# A lower bound that keeps the on-site repulsion, by freezing one spin at a time: one C–O σ bond and one unpaired electron of HOO···CH₃···SiH₃ with C 1.52 Å from O5 and 3.07 Å from Si

The reacting complex HOO···CH₃···SiH₃, with C 1.52 Å from O5 and 3.07 Å from Si, in a straight line. We keep 3 electrons in 3 atom-centred combinations of ROHF/6-31G orbitals of the doublet, and freeze the other 40. They are 1 = sp(C→O5), 2 = sp(O5→C), 3 = sp(Si). Only the Coulomb integrals (pp|qq) are kept, and the mean field of the others is included in h.

H = Σ h_pq E_pq + ½ Σ (pq|rs) (E_pq E_rs − δ_qr E_ps), where E_pq = a†_p↑ a_q↑ + a†_p↓ a_q↓. It is defined by these rounded integrals, in units of 10 millihartree, with h_pq = h_qp and (pq|rs) = (qp|rs) = (rs|pq). Any others are zero.
h11 = −111, h22 = −159, h33 = −66, h12 = −38, h13 = 7, h23 = −2
(11|11) = 72, (11|22) = 48, (11|33) = 20, (22|22) = 101, (22|33) = 14, (33|33) = 41

Proved bounds are rounded outwards, gaps and percentages come from the printed bounds, and a number after “at most” is rounded up. Means, estimates and other approximate numbers below are rounded one at a time, so a list of them can miss its exact total in the last digit, and one that shows as zero may just be small.

The aim is to bound the lowest energy E of 3 electrons from below, by an argument whose matrices have only one row for each orbital. Write n1 = E_11, T12 = E_12 + E_21 and so on, and |A|² = A†A.

## A trial state

For an upper bound use a Gutzwiller state ψ. Start from the determinant with these molecular orbitals, given as unnormalized combinations of orbitals 1 to 3:
two electrons in (11, 20, −1)
one up electron in (−1, 1, 10)
Expand it in occupations of the original orbitals, and multiply each term by g_p for every doubly occupied p, with g = (0.95, 0.65, 0.75).
Summing exactly over its 9 determinants gives, for the occupations and the main hops,
⟨n1⟩ ≈ 0.70, ⟨n2⟩ ≈ 1.31, ⟨n3⟩ ≈ 0.99, ⟨T12⟩ ≈ 1.84, ⟨T13⟩ ≈ −0.24
The one-electron part of H has the mean −423.479 and the repulsion 103.437, both rounded up, so E ≤ −320.04.

## Dropping the fluctuations

Measure the charges from round values near their means, δn = n − (0.7, 1.3, 1), and let W = ½ Σ (pp|qq) δn_p δn_q, summed over all p and q. Then
H − W = −199.365 − 14.2 n1 − 30.6 n2 − 13.3 n3 − 38 T12 + 7 T13 − 2 T23
Call the matrix of this one-electron operator F. Its eigenvalues, rounded down and checked exactly, are −61.45, −14.58 and 17.91. The Coulomb matrix (pp|qq) is positive definite, so dropping W and filling the lowest levels gives Onsager's bound, E ≥ −199.365 − 2·61.45 − 14.58 = −336.845.

That is about 16.81 below the upper bound, and ⟨W⟩ in ψ accounts for 14.37 of it, because hopping keeps the charges fluctuating:
⟨δn1²⟩ ≈ 0.37, ⟨δn2²⟩ ≈ 0.36, ⟨δn3²⟩ ≈ 0.02

## How much on-site repulsion can be kept

The next argument can handle on-site terms ½ u_p δn_p², so take as much of them out of W as leaves the rest a sum of squares. Then Σ u_p c_p² can't exceed Σ (pp|qq) c_p c_q for any charges c that add up to zero. The tightest limits from moving one charge between two orbitals, along with the tightest for each orbital, are
u1 + u2 ≤ 77, u1 + u3 ≤ 73
W is smallest on a pattern of charges near c = (2, −1, −1), which gives the limit 4 u1 + u2 + u3 ≤ 186.
Each unit of u_p gains about ½ ⟨δn_p²⟩, and the estimates here use unrounded values. Equal values can go up to about 30.9, for an estimated gain of 11.5. By this estimate, it is better to spend where the fluctuation is largest for its coefficient in these limits. Within the limits from every possible c, we maximize a weighted sum of the √(u_p + ū), where ū is the limit for equal values. We try weighting by the fluctuations, and then by how fast each u_p raises the next argument's bound, and keep the u with the higher bound. Tuning numerically gives
u = (17, 58, 54), with an estimated gain of 14.0.
The δn add up to zero, so eliminate δn3 from W′ = W − ½ Σ u_p δn_p² and complete the square in each of the others in turn. The weights are about 1.0 and 0.75, both positive, so W′ ≥ 0, and dropping it leaves a Hubbard model.

## Freezing one spin at a time

Let z_p = n_p − 1 and s_pσ = 2 a†_pσ a_pσ − 1, which is ±1. Then ½ u_p z_p² = Δ_p (1 + s_p↑ s_p↓), with Δ = u/4. Following Langer and Mattis, give half of this interaction to each spin. The up electrons then move in a potential ±Δ_p that the down electrons set:
K↑ = Σ M_pq (a†_p↑ a_q↑ − ½ δ_pq), with M_pq = f_pq + δ_pq Δ_p s_p↓,
and likewise for K↓. Off the diagonal, f = F. On it, f_pp = F_pp − u_p z̄_p − μ − v_p, where z̄ = z − δn is roughly the mean of z, and μ is a chemical potential, which is tuned, and usually puts zero between the filled and empty eigenvalues of f, or near a half-filled one. The terms v_p z_p are held back to cancel ones that the squares will produce, so v is adjusted to match those, both before and after the squares are rounded. Take
Δ = (4.25, 14.5, 13.5)
z̄ = (−0.3, 0.3, 0)
μ = −16
v = (1.3, −5.9, 0.9)
Then f has the diagonal (5.6, −26.1, 1.8). The constant gains tr F + Σ Δ + ½ Σ u z̄² + μ Σ z, and becomes −199.365 − 58.1 + 32.25 + 3.375 = −221.84. So
H ≥ K↑ + K↓ − 221.84 + 1.3 z1 − 5.9 z2 + 0.9 z3

For two vectors χ and φ, let C = Σ χ_p a_p↑ and B = Σ (Mφ)_p a_p↑. The s_p↓ commute with every a_q↑, so B†B + BB† is just |Mφ|², and the terms with six fermion operators cancel between these two squares:
|wC + B|² + |wC† − B†|² = w² |χ|² + |Mφ|² + w ([C†, B] + [B†, C])
If the χ and φ run over dual bases, the commutators add up to 4K↑. Since s² = 1, |Mφ|² = φ·Qφ + 2 Σ Δ_p φ_p (fφ)_p s_p↓, where Q = f² + Δ². So, dividing by 4w and adding the two spins,
K↑ + K↓ ≥ −Σ (w |χ|² + φ·Qφ/w)/2 − Σ r_p z_p, with r_p = Δ_p Σ φ_p (fφ)_p/w,
where the unlabelled sums run over the basis, and each member has its own w > 0. Call the first sum the cost. The lower triangle of Q, rounded, is
1: 1542
2: 765, 2339
3: 128, −217, 238

## Choosing the basis

The simplest choice makes χ = φ each orbital in turn, with w = √Q_pp. The cost is then about 39.3 + 48.4 + 15.4 = 103.1, which would give about −324.9 if the terms in z still cancelled. That wastes the off-diagonal part of Q. Replacing the basis vector φ⁽ᵏ⁾ by φ⁽ᵏ⁾ − x φ⁽ʲ⁾, and χ⁽ʲ⁾ by χ⁽ʲ⁾ + x χ⁽ᵏ⁾, keeps the bases dual. To second order it is best at x = Q_jk/(w_j (w_j + w_k)), where it gains Q_jk²/(2 w_j w_k (w_j + w_k)). These are the pairs with a Q_jk that is not rounded to zero, or the twelve largest if there are more, worked out from the unrounded Q.

| j, k | x | estimated gain |
| --- | --- | --- |
| 1, 2 | 0.22 | 1.76 |
| 1, 3 | 0.06 | 0.25 |
| 2, 3 | −0.07 | 0.50 |

No basis can bring the cost below the trace of √Q, which is about 100.0. That is reached when Σ w χχᵀ = √Q, so take the χ from completing squares in √Q, which to first order gives the x above. We choose the basis before the last adjustment of v, and so with a Q slightly different from the one shown. The dual vectors φ form a triangular matrix. Round it to one decimal, move entries below its diagonal by 0.1 where that lowers the cost, and drop those that gain almost nothing. The χ are then the exact duals of the φ, and are shown rounded. Each w is near √(φ·Qφ/|χ|²), and each cost (w |χ|² + φ·Qφ/w)/2 is rounded up.

| φ | χ | φ·Qφ | w | cost |
| --- | --- | --- | --- | --- |
| (1, 0, 0) | (1, 0.2, 0.08) | 1542 | 38 | 40.18 |
| (−0.2, 1, 0) | (0, 1, −0.1) | 2095 | 46 | 46.01 |
| (−0.1, 0.1, 1) | (0, 0, 1) | 193 | 14 | 13.9 |

They give r ≈ (1.27, −5.92, 0.87). Since |z_p| ≤ 1, what is left of Σ (v_p − r_p) z_p is at least −0.08. Hence
E ≥ −221.84 − 40.18 − 46.01 − 13.9 − 0.08 = −322.01
which closes 88% of the gap between Onsager's bound and the upper bound.

## Where the slack is

The lower bound is at most 1.97 below the upper bound. Evaluating each nonnegative part in ψ shows where that slack lies.

| part | slack |
| --- | --- |
| W′, the repulsion that was dropped | 0.37 |
| the squares of the first row | 0.34 |
| the squares of the second row | 0.69 |
| the squares of the third row | 0.47 |
| rounding, and the leftover terms in z | 0.09 |
| rounding of the total and of the rows above | 0.01 |

## Result

So −322.01 ≤ E ≤ −320.04 is proved for this Hamiltonian. The window is 1.97 wide (about 20 millihartree). Diagonalizing in floating point gives E ≈ −320.06, which isn't part of the proof.

# The same method for one C–O σ bond and one unpaired electron of HOO···CH₃···SiH₃ with C 1.65 Å from O5 and 2.56 Å from Si

The reacting complex HOO···CH₃···SiH₃, with C 1.65 Å from O5 and 2.56 Å from Si, in a straight line. We keep 3 electrons in 3 atom-centred combinations of ROHF/6-31G orbitals of the doublet, and freeze the other 40. They are 1 = sp(C→O5), 2 = sp(O5→C), 3 = sp(Si). Only the Coulomb integrals (pp|qq) are kept, and the mean field of the others is included in h.

H = Σ h_pq E_pq + ½ Σ (pq|rs) (E_pq E_rs − δ_qr E_ps), where E_pq = a†_p↑ a_q↑ + a†_p↓ a_q↓. It is defined by these rounded integrals, in units of 10 millihartree, with h_pq = h_qp and (pq|rs) = (qp|rs) = (rs|pq). Any others are zero.
h11 = −110, h22 = −152, h33 = −67, h12 = −29, h13 = 12, h23 = −1
(11|11) = 70, (11|22) = 43, (11|33) = 24, (22|22) = 95, (22|33) = 15, (33|33) = 41

The aim is to bound the lowest energy E of 3 electrons from below, by an argument whose matrices have only one row for each orbital.

## A trial state

For an upper bound use a Gutzwiller state ψ. Start from the determinant with these molecular orbitals, given as unnormalized combinations of orbitals 1 to 3:
two electrons in (10, 20, −3)
one up electron in (−4, 5, 20)
Expand it in occupations of the original orbitals, and multiply each term by g_p for every doubly occupied p, with g = (0.95, 0.55, 0.5).
Summing exactly over its 9 determinants gives, for the occupations and the main hops,
⟨n1⟩ ≈ 0.72, ⟨n2⟩ ≈ 1.33, ⟨n3⟩ ≈ 0.95, ⟨T12⟩ ≈ 1.75, ⟨T13⟩ ≈ −0.52
The one-electron part of H has the mean −402.20 and the repulsion 104.20, both rounded up, so E ≤ −298.00.

## Dropping the fluctuations

Measure the charges from round values near their means, δn = n − (0.7, 1.3, 1), and let W = ½ Σ (pp|qq) δn_p δn_q, summed over all p and q. Then
H − W = −193.355 − 16.1 n1 − 30.9 n2 − 10.2 n3 − 29 T12 + 12 T13 − T23
Its eigenvalues, rounded down and checked exactly, are −54.45, −14.07 and 11.31. The Coulomb matrix (pp|qq) is positive definite, so dropping W and filling the lowest levels gives Onsager's bound, E ≥ −193.355 − 2·54.45 − 14.07 = −316.325.

That is about 18.33 below the upper bound, and ⟨W⟩ in ψ accounts for 14.87 of it, because hopping keeps the charges fluctuating:
⟨δn1²⟩ ≈ 0.36, ⟨δn2²⟩ ≈ 0.33, ⟨δn3²⟩ ≈ 0.07

## How much on-site repulsion can be kept

The next argument can handle on-site terms ½ u_p δn_p², so take as much of them out of W as leaves the rest a sum of squares. Then Σ u_p c_p² can't exceed Σ (pp|qq) c_p c_q for any charges c that add up to zero. The tightest limits from moving one charge between two orbitals, along with the tightest for each orbital, are
u1 + u2 ≤ 79, u1 + u3 ≤ 63
W is smallest on a pattern of charges near c = (3, −1, −2), which gives the limit 9 u1 + u2 + 4 u3 ≤ 403.
Equal values can go up to about 28.8, for an estimated gain of 10.9. Tuning numerically gives
u = (18, 59, 43), with an estimated gain of 14.5.
With these values, the rest of W is smallest on a pattern of charges near c = (2, −1, −1), which gives the limit 4 u1 + u2 + u3 ≤ 178.
The δn add up to zero, so eliminate δn3 from W′ = W − ½ Σ u_p δn_p² and complete the square in each of the others in turn. The weights are about 1.0 and 1.0, both positive, so W′ ≥ 0, and dropping it leaves a Hubbard model.

## Freezing one spin at a time

Take
Δ = (4.5, 14.75, 10.75)
z̄ = (−0.3, 0.3, 0)
μ = −17
v = (1.5, −6.6, 1.9)
Then f has the diagonal (4.8, −25, 4.9). The constant gains tr F + Σ Δ + ½ Σ u z̄² + μ Σ z, and becomes −193.355 − 57.2 + 30 + 3.465 = −217.09. So
H ≥ K↑ + K↓ − 217.09 + 1.5 z1 − 6.6 z2 + 1.9 z3

The lower triangle of Q, rounded, is
1: 1028
2: 574, 1685
3: 145, −328, 285

## Choosing the basis

The simplest choice makes χ = φ each orbital in turn, with w = √Q_pp. The cost is then about 32.1 + 41.0 + 16.9 = 90.0, which would give about −307.1 if the terms in z still cancelled. That wastes the off-diagonal part of Q. These are the pairs with a Q_jk that is not rounded to zero, or the twelve largest if there are more, worked out from the unrounded Q.

| j, k | x | estimated gain |
| --- | --- | --- |
| 1, 2 | 0.24 | 1.71 |
| 1, 3 | 0.09 | 0.40 |
| 2, 3 | −0.14 | 1.34 |

No basis can bring the cost below the trace of √Q, which is about 84.9. That is reached when Σ w χχᵀ = √Q, so take the χ from completing squares in √Q, which to first order gives the x above.

| φ | χ | φ·Qφ | w | cost |
| --- | --- | --- | --- | --- |
| (1, 0, 0) | (1, 0.3, 0.14) | 1028.3 | 30 | 33.79 |
| (−0.3, 1, 0) | (0, 1, −0.2) | 1433 | 37 | 38.61 |
| (−0.2, 0.2, 1) | (0, 0, 1) | 158 | 13 | 12.58 |

They give r ≈ (1.468, −6.543, 1.902). Since |z_p| ≤ 1, what is left of Σ (v_p − r_p) z_p is at least −0.1. Hence
E ≥ −217.09 − 33.79 − 38.61 − 12.58 − 0.1 = −302.17
which closes 77% of the gap between Onsager's bound and the upper bound.

## Where the slack is

The lower bound is at most 4.17 below the upper bound.

| part | slack |
| --- | --- |
| W′, the repulsion that was dropped | 0.40 |
| the squares of the first row | 0.84 |
| the squares of the second row | 1.07 |
| the squares of the third row | 1.76 |
| rounding, and the leftover terms in z | 0.10 |

## Result

So −302.17 ≤ E ≤ −298.00 is proved for this Hamiltonian. The window is 4.17 wide (about 42 millihartree). Diagonalizing in floating point gives E ≈ −298.04, which isn't part of the proof.

# The same method for 3 electrons in 3 orbitals of HOO···CH₃···SiH₃ with C 1.83 Å from O5 and 2.28 Å from Si

The reacting complex HOO···CH₃···SiH₃, with C 1.83 Å from O5 and 2.28 Å from Si, in a straight line. We keep 3 electrons in 3 atom-centred combinations of ROHF/6-31G orbitals of the doublet, and freeze the other 40. They are 1 = p(C), 2 = p(O5), 3 = sp(Si). Only the Coulomb integrals (pp|qq) are kept, and the mean field of the others is included in h.

H = Σ h_pq E_pq + ½ Σ (pq|rs) (E_pq E_rs − δ_qr E_ps), where E_pq = a†_p↑ a_q↑ + a†_p↓ a_q↓. It is defined by these rounded integrals, in units of 10 millihartree, with h_pq = h_qp and (pq|rs) = (qp|rs) = (rs|pq). Any others are zero.
h11 = −101, h22 = −115, h33 = −73, h12 = 16, h13 = 17, h23 = −1
(11|11) = 66, (11|22) = 31, (11|33) = 31, (22|22) = 78, (22|33) = 16, (33|33) = 44

The aim is to bound the lowest energy E of 3 electrons from below, by an argument whose matrices have only one row for each orbital.

## A trial state

For an upper bound use a Gutzwiller state ψ. Start from the determinant with these molecular orbitals, given as unnormalized combinations of orbitals 1 to 3:
two electrons in (−13, 20, 12)
one up electron in (−8, −17, 20)
Expand it in occupations of the original orbitals, and multiply each term by g_p for every doubly occupied p, with g = (0.95, 0.35, 0.55).
Summing exactly over its 9 determinants gives, for the occupations and the main hops,
⟨n1⟩ ≈ 0.95, ⟨n2⟩ ≈ 1.12, ⟨n3⟩ ≈ 0.92, ⟨T12⟩ ≈ −1.07, ⟨T13⟩ ≈ −1.50
The one-electron part of H has the mean −335.61 and the repulsion 92.40, both rounded up, so E ≤ −243.21.

## Dropping the fluctuations

Measure the charges from round values near their means, δn = n − (1, 1.1, 0.9), and let W = ½ Σ (pp|qq) δn_p δn_q, summed over all p and q. Then
H − W = −175.85 − 6 n1 − 22.8 n2 − 6.8 n3 + 16 T12 + 17 T13 − T23
Its eigenvalues, rounded down and checked exactly, are −36.27, −13.43 and 14.09. The Coulomb matrix (pp|qq) is positive definite, so dropping W and filling the lowest levels gives Onsager's bound, E ≥ −175.85 − 2·36.27 − 13.43 = −261.82.

That is about 18.61 below the upper bound, and ⟨W⟩ in ψ accounts for 13.01 of it, because hopping keeps the charges fluctuating:
⟨δn1²⟩ ≈ 0.37, ⟨δn2²⟩ ≈ 0.17, ⟨δn3²⟩ ≈ 0.28

## How much on-site repulsion can be kept

The next argument can handle on-site terms ½ u_p δn_p², so take as much of them out of W as leaves the rest a sum of squares. Then Σ u_p c_p² can't exceed Σ (pp|qq) c_p c_q for any charges c that add up to zero. The tightest limits from moving one charge between two orbitals, along with the tightest for each orbital, are
u1 + u2 ≤ 82, u1 + u3 ≤ 48
Equal values can go up to about 23.8, for an estimated gain of 9.8. Tuning numerically gives
u = (19, 61, 27), with an estimated gain of 12.6.
The δn add up to zero, so eliminate δn3 from W′ = W − ½ Σ u_p δn_p² and complete the square in each of the others in turn. The weights are about 1.0 and 0.75, both positive, so W′ ≥ 0, and dropping it leaves a Hubbard model.

## Freezing one spin at a time

Take
Δ = (4.75, 15.25, 6.75)
z̄ = (0, 0.1, −0.1)
μ = −11
v = (0.5, −6.2, 1.2)
Then f has the diagonal (4.5, −11.7, 5.7). The constant gains tr F + Σ Δ + ½ Σ u z̄² + μ Σ z, and becomes −175.85 − 35.6 + 26.75 + 0.44 = −184.26. So
H ≥ K↑ + K↓ − 184.26 + 0.5 z1 − 6.2 z2 + 1.2 z3

The lower triangle of Q, rounded, is
1: 588
2: −132, 626
3: 157, 278, 368

## Choosing the basis

The simplest choice makes χ = φ each orbital in turn, with w = √Q_pp. The cost is then about 24.2 + 25.0 + 19.2 = 68.4, which would give about −252.7 if the terms in z still cancelled. That wastes the off-diagonal part of Q. These are the pairs with a Q_jk that is not rounded to zero, or the twelve largest if there are more, worked out from the unrounded Q.

| j, k | x | estimated gain |
| --- | --- | --- |
| 1, 2 | −0.11 | 0.29 |
| 1, 3 | 0.15 | 0.61 |
| 2, 3 | 0.25 | 1.82 |

No basis can bring the cost below the trace of √Q, which is about 64.5. That is reached when Σ w χχᵀ = √Q, so take the χ from completing squares in √Q, which to first order gives the x above.

| φ | χ | φ·Qφ | w | cost |
| --- | --- | --- | --- | --- |
| (1, 0, 0) | (1, −0.1, 0.17) | 588 | 24 | 24.72 |
| (0.1, 1, 0) | (0, 1, 0.3) | 606 | 24 | 25.71 |
| (−0.2, −0.3, 1) | (0, 0, 1) | 202.3 | 14 | 14.23 |

They give r ≈ (0.449, −6.192, 1.254). Since |z_p| ≤ 1, what is left of Σ (v_p − r_p) z_p is at least −0.12. Hence
E ≥ −184.26 − 24.72 − 25.71 − 14.23 − 0.12 = −249.04
which closes 69% of the gap between Onsager's bound and the upper bound.

## Where the slack is

The lower bound is at most 5.83 below the upper bound.

| part | slack |
| --- | --- |
| W′, the repulsion that was dropped | 0.41 |
| the squares of the first row | 1.17 |
| the squares of the second row | 2.40 |
| the squares of the third row | 1.70 |
| rounding, and the leftover terms in z | 0.14 |
| rounding of the total and of the rows above | 0.01 |

## Result

So −249.04 ≤ E ≤ −243.21 is proved for this Hamiltonian. The window is 5.83 wide (about 58 millihartree). Diagonalizing in floating point gives E ≈ −243.29, which isn't part of the proof.